Contact wells on a network of wires

A network has the vertices A, B, C, D, wires of lengths AB = 2, AC = 1 and CD = 2, and one infinite lead at A and one infinite lead at C. A continuous ψ on it has the energy ∫ψ′² − Σgᵢψ(i)², with g = (2, 3/2, 3, 2) at the vertices. Enclose the lowest energy E₀.

Bounds are rounded outwards (lower ones down, upper ones up). Gaps and percentages come from the rounded numbers as printed.

At fixed values v on the wells, the least ∫(ψ′² + κ²ψ²) is κv·Mv. A stretch of length L adds coth κL to M's diagonal at both ends and −1/sinh κL between them, and a half-line adds 1. So E₀ ≥ −κ² exactly when κM − diag g ≥ 0, and as no off-diagonal entry is positive it is enough that κ(Mv)ᵢ ≥ gᵢvᵢ for one positive v. Rational e^κ makes M rational.

κ = ln 8 gives (coth, 1/sinh) = (65/63, 16/63) for L = 1 and (4097/4095, 128/4095) for L = 2. With v = (1, 1, 1, 1),
  (1607/585) ln 8 ≥ 2, as (Mv)₁ = 4139/1365 − 128/4095 − 16/63 = 1607/585
  (63/65) ln 8 ≥ 3/2, as (Mv)₂ = −128/4095 + 4097/4095 = 63/65
  (1607/585) ln 8 ≥ 3, as (Mv)₃ = −16/63 + 4139/1365 − 128/4095 = 1607/585
  (63/65) ln 8 ≥ 2, as (Mv)₄ = −128/4095 + 4097/4095 = 63/65
so E₀ ≥ −ln²8 > −4.33.

κ = ln 7 gives (coth, 1/sinh) = (25/24, 7/24) for L = 1 and (1201/1200, 49/1200) for L = 2. Then v = (0, 0, 0, 1) has Mv = (0, 0, −49/1200, 1201/1200), and κv·Mv = (1201/1200) ln 7 < 2 = Σgv². So E₀ ≤ −ln²7 < −3.78.

So −4.33 ≤ E₀ ≤ −3.78, a gap of 14% of |E₀|. Numerically (uncertified) E₀ ≈ −4.002. On the same scale the lower bound misses it by 8.2%, and the upper by 5.5%.